Extended Bose–Hubbard model on the pyrochlore lattice at fixed chemical potential: moment bootstrap

Each site of the infinite pyrochlore lattice (corner-sharing tetrahedra) holds any number of bosons, n = b†b. A site has 6 neighbours.
H = −Σ_⟨ij⟩ (b_i†b_j + h.c.) + 3 Σ_⟨ij⟩ n_i n_j + 10 Σ n_i(n_i − 1) − 26 Σ n_i.
Bound e, the lowest energy per site over all particle numbers.

Bounds and proved ranges are rounded outwards (lower ends down, upper ends up). Gaps come from the rounded bounds.

For a first lower bound, dropping (b_i − b_j)†(b_i − b_j) ≥ 0 and n_i n_j ≥ 0 from every bond leaves 10n(n − 1) − 32n on each site. For n = 0, 1, 2, … this convex function starts 0, −32, −44, −36, −8, so e ≥ −44.

Trial states give the upper bounds −17.94 from a mean-field product with ⟨n⟩ = 1.03 and |⟨b⟩| = 0.77; −18.18 from a product of clusters of 4 sites.

The bootstrap works with the moments of a large periodic lattice's ground state, which stays a ground state when averaged over the space group, complex conjugation and the global phase. Let 1 be a neighbour of site 0, and average over the choices. Then
e = −26⟨n⟩ + 10⟨b†²b²⟩ − 6⟨b₀†b₁⟩ + 9⟨n₀n₁⟩.
Minimizing this under constraints that the ground state obeys gives a lower bound. For any operators O, the matrix ⟨O†O′⟩ is positive (positivity), and ⟨[H, O]⟩ = 0 (stationarity). As no O can lower the energy, the matrix G(O, O′) = ½⟨O†[H, O′] + O′†[H, O]⟩ is positive too (stability). For example,
G(b, b) = 26⟨n⟩ − 20⟨b†²b²⟩ + 6⟨b₀†b₁⟩ − 18⟨n₀n₁⟩
G(b†, b†) = −26 + 32⟨n⟩ + 20⟨b†²b²⟩ − 6⟨b₀†b₁⟩ + 18⟨n₀n₁⟩
G(n, n) = 6⟨b₀†b₁⟩
G(b², b²) = 32⟨b†²b²⟩ − 40⟨b†³b³⟩ + 12⟨b₀†²b₀b₁⟩ − 36⟨b₀†²b₁†b₀²b₁⟩
G(b†b², b†b²) = 6⟨b†²b²⟩ − 34⟨b†³b³⟩ − 20⟨b†⁴b⁴⟩ + 12⟨b₀†²b₀b₁⟩ − 18⟨b₀†²b₁†b₀²b₁⟩ + 6⟨b₀†³b₀²b₁⟩ − 18⟨b₀†³b₁†b₀³b₁⟩
G(b†², b†²) = −64 + 184⟨n⟩ + 208⟨b†²b²⟩ + 40⟨b†³b³⟩ − 24⟨b₀†b₁⟩ + 144⟨n₀n₁⟩ − 12⟨b₀†²b₀b₁⟩ + 36⟨b₀†²b₁†b₀²b₁⟩
G(b, b†b²) = 6⟨b†²b²⟩ − 20⟨b†³b³⟩ + 6⟨b₀†²b₀b₁⟩ − 18⟨b₀†²b₁†b₀²b₁⟩

The first rung is positivity for the operators 1, b₀², b₀³, and b, b† and n on site 0 and its 6 neighbours. Later rungs add stationarity and stability, which grow with the moments in use, and these groups of operators with their adjoints (not counting any that the first rung has):
hops (12 operators): b_i†b_j, n_j on bonds at site 0
far (36 operators): b within two steps
cubics (62 operators): b_i, n_i b_i, n_i b_j, b_i†b_j² on the hops' bonds
pairs (25 operators): b_i², b_i b_j there
quartics (37 operators): b_i†²b_i², b_i†²b_i b_j, n_i n_j there
integers: ⟨O†(n₀ − m)(n₀ − m − 1)O′⟩ is positive, for m = 0…3 and O of degree 2 or less
Each dual certificate is checked in interval arithmetic. Its residual is controlled by a priori bounds ⟨b†ᵏbᵏ⟩ ≤ 2.6, 4.2, 5.0, 3.9, … for k = 1, 2, …, which follow from G(bᵏ, bᵏ) ≥ 0.

Each row keeps the earlier constraints. Where there was a choice, the first column shows the gap that each candidate would leave, and the best was taken. Gaps to −18.18 are relative to the size of the best trial state's hopping energy, which is 3.79.
gap if added | added | moments | largest matrix | e ≥ | gap | seconds (other candidates excluded)
– | first rung | 9 | 8 | −23.22 | 133% | 0.04
– | stationarity and stability | 29 | 8 | −23.22 | 133% | 0.03
hops 35%, far 133%, cubics 40%, pairs 133%, quartics 127%, integers 117% | hops | 89 | 20 | −19.49 | 35% | 0.08
far 35%, cubics 25%, pairs 27%, quartics 23%, integers 34% | quartics | 218 | 57 | −19.04 | 23% | 0.3
far 23%, cubics 21%, pairs 22%, integers 22% | cubics | 643 | 57 | −18.96 | 21% | 2
far 17%, pairs 21%, integers 20% | far | 1199 | 57 | −18.82 | 17% | 8
pairs 17%, integers 16% | integers | 1199 | 57 | −18.80 | 16% | 8
– | pairs | 1202 | 57 | −18.80 | 16% | 11
The last rung has 59 stationarity equations. Its gap is 27% without stability, 23% without hops, 21% without cubics, 20% without far, 20% without quartics, 17% without integers and still 16% without pairs or without stationarity.

Some optimal moments of the first and last rungs follow. They are uncertified, and quantities at an optimum use their unrounded values. Extremizing a moment on the last rung, with the energy held below the best trial state's, proves a range for it. A dash marks a first-rung moment that isn't in e, or a range that wasn't calculated.
moment | first rung | last rung | proved range
⟨n⟩ | 1.11 | 1.04 | 0.92 to 1.14
⟨b†²b²⟩ | 0.12 | 0.31 | 0.09 to 0.52
⟨b₀†b₁⟩ | 1.11 | 0.70 | 0.34 to 0.86
⟨n₀n₁⟩ | 1.222 | 1.026 | –
⟨b†³b³⟩ | – | 0.025 | –
At the last optimum, G(b, b†b²)² ≤ G(b, b) G(b†b², b†b²) reads 0.670² ≤ 6.41 × 1.59. The bounds leave open whether the density is exactly 1. In all, −18.80 ≤ e ≤ −18.18. Fitted to the last rung's moments, the operator A ≈ b₀ + 1.75n₀b₀ − 0.43 Σ_j b_j + 0.091n₀ Σ_j b_j − 0.0098 Σ_j n_j b_j has ⟨A†A⟩ = 0.0050 before rounding, against 1.0 for its first term alone, so its square is a nearly tight constraint.

With stationarity, stability, hops, quartics and cubics added, at other chemical potentials:
coefficient of Σ n | e ≥ | trial state's e | ⟨n⟩
−16 | −9.84 | −9.12 | 0.63 to 0.92
−21 | −14.11 | −13.33 | 0.76 to 1.05
−31 | −24.46 | −23.62 | 1.01 to 1.30
−36 | −30.63 | −29.71 | 1.14 to 1.43